Thermal correlation of the spin-½ XXZ model on the kagome lattice at T = 30

The infinite kagome lattice has sites A, B and C in each cell (x,y). The bonds are A–B, A–B(−1,0), A–C, A–C(0,−1), B–C, B–C(1,−1) and their translates, where a bare letter means cell 0. Each site has Pauli matrices X, Y, Z, and H is the sum of XᵢXⱼ + YᵢYⱼ + 4 ZᵢZⱼ over bonds. Bound ⟨Z₁Z₂⟩, where spin 1 is on A and spin 2 is on B, in any equilibrium state at temperature T = 30 that has all of H's symmetries.

Bounds are rounded outwards (lower ones down, upper ones up), unless marked "about". Gaps come from the printed numbers.

In equilibrium no local operator a can lower the free energy, which gives the energy–entropy balance ⟨a†[H,a]⟩/T ≥ ⟨a†a⟩ ln(⟨a†a⟩/⟨aa†⟩). The right side is convex, and so at least its tangent (1 + t)⟨a†a⟩ − c⟨aa†⟩ whenever c ≥ eᵗ.

Number the nearby sites 3 = B(−1,0), 4 = C, 5 = C(0,−1), 6 = A(1,0), 7 = C(1,−1). Then [H, X₁] = −2iZ₁Y₂ + 8iY₁Z₂ − 2iZ₁Y₃ + 8iY₁Z₃ − 2iZ₁Y₄ + 8iY₁Z₄ − 2iZ₁Y₅ + 8iY₁Z₅ and [H, Z₁] = −2iY₁X₂ + 2iX₁Y₂ − 2iY₁X₃ + 2iX₁Y₃ − 2iY₁X₄ + 2iX₁Y₄ − 2iY₁X₅ + 2iX₁Y₅, and so on. Symmetry, with complex conjugation, reduces the averages needed below to m₁ = ⟨Z₁Z₂⟩, m₂ = ⟨X₁X₂⟩, m₃ = ⟨Z₂Z₃⟩ and m₄ = ⟨Z₂Z₅⟩. Each inequality is scaled to whole numbers.

For a lower bound:
The positive operator (1 + Z₂Z₄)(1 + Z₁Z₄) gives 1 + 3m₁ ≥ 0.
So m₁ ≥ −1/3.

For an upper bound:
a = X₁X₂ + Y₁Y₂ has ⟨a†a⟩ = 2 − 2m₁, ⟨aa†⟩ = 2 − 2m₁ and ⟨a†[H,a]⟩ = −64m₁ − 24m₂ + 32m₃ + 32m₄, and with t = 0, c = 1 gives −8m₁ − 3m₂ + 4m₃ + 4m₄ ≥ 0.
a = X₂ + X₁ − iY₁Z₂ − iZ₁Y₂ has ⟨a†a⟩ = 4 + 4m₁, ⟨aa†⟩ = 4 − 4m₁ + 8m₂ and ⟨a†[H,a]⟩ = −24 − 152m₁ − 48m₂ − 32m₃ − 32m₄, and with t = 0, c = 1 gives −3 − 49m₁ + 24m₂ − 4m₃ − 4m₄ ≥ 0.
a = X₂ − X₁ + iY₁Z₂ − iZ₁Y₂ has ⟨a†a⟩ = 4 + 4m₁, ⟨aa†⟩ = 4 − 4m₁ − 8m₂ and ⟨a†[H,a]⟩ = −40 − 168m₁ − 48m₂ − 32m₃ − 32m₄, and with t = −1/8, c = 23/26 gives −505 − 4929m₁ − 3384m₂ − 416m₃ − 416m₄ ≥ 0.
Added with weights 268, 168, 1, these make −1009 − 15305m₁ − 156m₂ − 16m₃ − 16m₄ ≥ 0. As no m exceeds 1 in size, m₁ ≤ −821/15305, about −0.054.

Imposing this for every a on k connected sites, at 12 equally spaced t up to ±0.6875, with stationarity and positive density matrices on k + 1 sites, is a semidefinite program. Gaps are relative to the size of a 14-site cluster's uncertified −0.12.
k | shapes of k sites | unknown averages | m₁ ≥ | m₁ ≤ | gap | time
1 | 1 | 2 | −1.000 | 0.113 | 928% | 0.1 s
2 | 1 | 6 | −0.332 | −0.065 | 223% | 0.1 s
3 | 3 | 52 | −0.144 | −0.082 | 52% | 2 s

At k = 3, the range is [−0.334, 1.000] without the balance inequalities, [−0.279, −0.082] with only the negative t, [−0.144, −0.075] with only the positive t, and [−0.148, −0.081] with four t up to ±0.5625. Leaving out stationarity changes neither end by as much as 0.001. At other temperatures, with the t spaced to suit, it is [−0.035, −0.029] at T = 120, [−0.072, −0.052] at T = 60, [−0.260, −0.110] at T = 15 and [−0.334, −0.122] at T = 15/2.